Bose–Hubbard model on the sodalite net at filling 3

Each site of the infinite sodalite net (the corners and edges of space-filling truncated octahedra) holds any number of bosons, n = b†b. A site has 4 neighbours.
H = −Σ_⟨ij⟩ K_ij + Σ u_i, with K_ij = b_i†b_j + h.c. and u = 50n(n − 1).
Bound e, the lowest energy per site at mean density ⟨n⟩ = 3.

Bounds and percentage ranges are rounded outwards (lower ends down, upper ends up). Gaps and other percentages come from the printed numbers.

Anderson's bound writes H as a sum of overlapping cluster Hamiltonians h, each at least its lowest level. A chemical potential handles the density: replacing u by v = u − 210n shifts e by −630. Each h conserves N = Σ n, so small N can be diagonalized (levels at or near the minimum are rounded down, to certified floors). For the tail of large N, h is bounded by a sum of one-site floors, since ±K_ij ≤ n_i + n_j.
A bond has h = −K₁₂ + ¼(v₁ + v₂). On |3, 3⟩, |4, 2⟩, |5, 1⟩, |6, 0⟩ (symmetrized) it is [−165, −2√6, 0, 0; −2√6, −140, −√10, 0; 0, −√10, −65, −√6; 0, 0, −√6, 60]. For N = 0…6 the lowest levels are 0, −53.5, −105.159, −134.558, −160.472, −165.651, −165.9292. For whole n the floor is 12.5n² − 66n ≥ 20n − 145.5 on each end, so h ≥ 20N − 291, which is at least −151 from N = 7 on. So e ≥ 630 + 2 × (−165.9292) ≥ 298.141.

For the star of bonds around a site, let h be 0.86u − 213n at the centre, plus the mean of 0.14u − 34n − 2K over its 4 neighbours. For N = 0…20 the lowest levels are 0, −213.005, −340.017, −381.092, −389.753, −398.336, −406.838, −415.251, −420.53, −425.654, −430.621, −435.419, −437.312, −438.978, −440.414, −441.6015, −440.111, −438.318, −436.227, −433.808, −428.937. For whole n the floor is 43n² − 258n ≥ 5n − 402 on the centre and 1.75n² − 10.75n ≥ 5n − 35 on each of 4 tips, so h ≥ 5N − 542, which is at least −437 from N = 21 on. The stars add up to H with u replaced by u − 247n, so e ≥ 741 − 441.6015 ≥ 299.398.

Trial states bound e from above. The best Gutzwiller product of one-site states that was found has n = 3. On-site energy 300 and hopping 0 give e ≤ 300.000. Products of clusters of 2 sites, holding 1/4 of the bonds, give 299.881. Those of 4 sites, holding 1/2 of the bonds, give 299.759. A pair gas starts from n = 3 everywhere, with energy 300. Exciting a bond to (|4, 2⟩ + |2, 4⟩)/√2 costs Δ = 100, with matrix element τ = 2√6. Let ψ be the square root of a distribution that excites disjoint bonds with weight y² each, y = 0.048. As ψ ≥ 0 and no off-diagonal element of H is positive, other hops can be dropped, and a bond that is excited with probability w adds at most w(Δ − 2τ/y). The monomer–dimer recursion gives w ≥ 0.002267. With 2 bonds per site that adds at most −0.472, so e ≤ 299.528.

In the table, a cluster's bonds first have equal weights within a class, each with its share of its ends. Then each u, n and bond gets its own weight. The chemical potential is optimized for every entry. Sectors up to the listed N are certified one by one, on symmetric states, which hold the lowest level by Perron–Frobenius. Gaps from the reweighted bounds to 299.528 are relative to T = 0.925, the size of the retained hopping energy in the pair gas.
clusters | sites | N ≤ | states in the largest sector | e ≥ (equal) | e ≥ (reweighted) | gap | seconds
bonds | 2 | 24 | 13 | 298.141 | 298.141 | 150% | 0.07
4-rings | 4 | 16 | 145 | 299.020 | 299.020 | 55% | 0.1
stars | 5 | 19 | 609 | 299.210 | 299.398 | 14% | 0.8

Once averaged over the lattice's symmetries, a state has the same ⟨n⟩, ⟨u⟩ and ⟨K⟩ throughout each class, and reweighting exploits that. The optimum of the equally weighted stars has these uncertified averages:
part | averages | its best share of the class's u or K
α: 1 site of degree 4 | ⟨n⟩ = 3.00, ⟨u⟩ = 301.30 | 0.86
β: 4 sites of degree 1 | ⟨n⟩ = 3.00, ⟨u⟩ = 300.38 | 0.14
4 bonds α–β | ⟨K⟩ = 0.81 | 1.00
After reweighting, ⟨u⟩ = 300.74 on sites and ⟨K⟩ = 0.67 on bonds. Leaving the weights of n or of u unoptimized gives 299.237 or 299.210. With all weights free, also making equivalent sites agree on every P(n) up to n = 6 adds nothing visible. At the reweighted optimum (299.398) the 5-site cluster has N = 15. Thus 299.398 ≤ e ≤ 299.528, and the Gutzwiller bound is too high by 51% to 66% of T.

With the hopping scaled by s, using reweighted stars:
s | e ≥ | Gutzwiller e ≤ | its largest |⟨b⟩|
1/4 | 299.968 | 300.000 | 0
1/2 | 299.866 | 300.000 | 0
3/4 | 299.681 | 300.000 | 0
5/4 | 299.003 | 300.000 | 0
3/2 | 298.480 | 300.000 | 0
2 | 296.993 | 299.832 | 0.62
As e is concave in s, the true hopping energy at s = 1 is at least (298.48 − 299.528)/0.5 = −2.096 and at most (299.528 − 299.866)/0.5 = −0.676.